Anticommutation bounds for the Kitaev model in a field on a 12-site fragment of the honeycomb lattice

With Pauli matrices X, Y, Z on 12 sites, H is the sum of
−XᵢXⱼ on i–j = 5–6, 7–9, 8–10
−3YᵢYⱼ on i–j = 1–3, 2–4, 5–7, 6–8, 9–11, 10–12
−2ZᵢZⱼ on i–j = 1–2, 3–5, 4–6, 9–10
−2Zᵢ on every site
Bound its lowest eigenvalue E₀.

Bounds, including those on the stars' eigenvalues, are rounded outwards (lower ones down, upper ones up). Percentages come from the printed bounds.

The 25 terms alone give E₀ ≥ −3×1 − 6×3 − 16×2 = −53. If strings P anticommute in pairs, (Σ cP)² = Σ c². Split H into such groups, and add up their minima:
  −X₅X₆ − 3Y₆Y₈ − 2Z₄Z₆ ≥ −√14
  −X₇X₉ − 3Y₉Y₁₁ − 2Z₉ ≥ −√14
  −X₈X₁₀ − 3Y₁₀Y₁₂ − 2Z₁₀ ≥ −√14
  −3Y₁Y₃ − 2Z₁ ≥ −√13
  −3Y₂Y₄ − 2Z₂ ≥ −√13
  −3Y₅Y₇ − 2Z₅ ≥ −√13
  the 10 terms left, one by one, ≥ −20
So E₀ ≥ −3×√14 − 3×√13 − 10×2 ≥ −42.042.

Halving some terms between two groups does better:
  −0.5X₅X₆ − 1.5Y₅Y₇ − 2Z₅ ≥ −√6.5
  −0.5X₅X₆ − 1.5Y₆Y₈ − 2Z₆ ≥ −√6.5
  −0.5X₇X₉ − 1.5Y₅Y₇ − 2Z₇ ≥ −√6.5
  −0.5X₇X₉ − 1.5Y₉Y₁₁ − 2Z₉ ≥ −√6.5
  −0.5X₈X₁₀ − 1.5Y₆Y₈ − 2Z₈ ≥ −√6.5
  −0.5X₈X₁₀ − 1.5Y₁₀Y₁₂ − 2Z₁₀ ≥ −√6.5
  −1.5Y₁Y₃ − 2Z₃Z₅ ≥ −2.5
  −1.5Y₁Y₃ − 2Z₁ ≥ −2.5
  −1.5Y₂Y₄ − 2Z₂ ≥ −2.5
  −1.5Y₂Y₄ − 2Z₄ ≥ −2.5
  −1.5Y₉Y₁₁ − 2Z₁₁ ≥ −2.5
  −1.5Y₁₀Y₁₂ − 2Z₉Z₁₀ ≥ −2.5
  the 4 terms left, one by one, ≥ −8
So E₀ ≥ −6×√6.5 − 6×2.5 − 4×2 ≥ −38.298.

Or split H into stars, each with the field on a site and half of each of its bonds. Their lowest eigenvalues are at least −3.355 for {1,2,3,4}, −3.392 for {5,6,9,10}, −2.55 for {7,8} and −2.5 for {11,12}, so E₀ ≥ −37.088.

From above, take a stabilizer state with Z₁ = Z₂ = Z₃ = Z₄ = Z₅ = Z₆ = Z₇ = Z₈ = Z₉ = Z₁₀ = Z₁₁ = Z₁₂ = +1. Then Z₁Z₂ = Z₁·Z₂ = +1, Z₃Z₅ = Z₃·Z₅ = +1, Z₄Z₆ = Z₄·Z₆ = +1 and Z₉Z₁₀ = Z₉·Z₁₀ = +1. The other 9 terms average 0, as each anticommutes with one of these (X₅X₆ with Z₅, X₇X₉ with Z₇, X₈X₁₀ with Z₈, Y₁Y₃ with Z₁, Y₂Y₄ with Z₂, Y₅Y₇ with Z₅, Y₆Y₈ with Z₆, Y₉Y₁₁ with Z₉, …). So E₀ ≤ −16×2 = −32.

A Lanczos vector on 4096 states certifies E₀ ≤ −36.19624. Relative to that upper bound, the groups are 5.8% off, the stars 2.5% and the stabilizer state 12%. A moment bound minimizes ⟨H⟩ requiring only ⟨O†O⟩ ≥ 0, for O in the span of 1 and:
  the 36 single Paulis (76 moments after symmetry): E₀ ≥ −38.377, 6.0% off
  the 25 terms, knowing only which anticommute (Lovász): E₀ ≥ −36.956, 2.1% off
  the terms, with their true products (146 moments): E₀ ≥ −36.376, 0.50% off
  + all strings on a site or bond (694 moments, 0.4 s): E₀ ≥ −36.1994, 0.0087% off
  + products of touching terms (861 moments, 0.8 s): E₀ ≥ −36.1968, 0.0015% off
  + products of any two terms (4565 moments, 35 s): E₀ ≥ −36.1963, <0.001% off

Uncertified means of each type of term:
term | Lovász | last relaxation | a ground state
XX | 0.154 | 0.128 | 0.128
YY | 0.488 | 0.428 | 0.428
ZZ | 0.867 | 0.824 | 0.824
Z | 0.866 | 0.897 | 0.897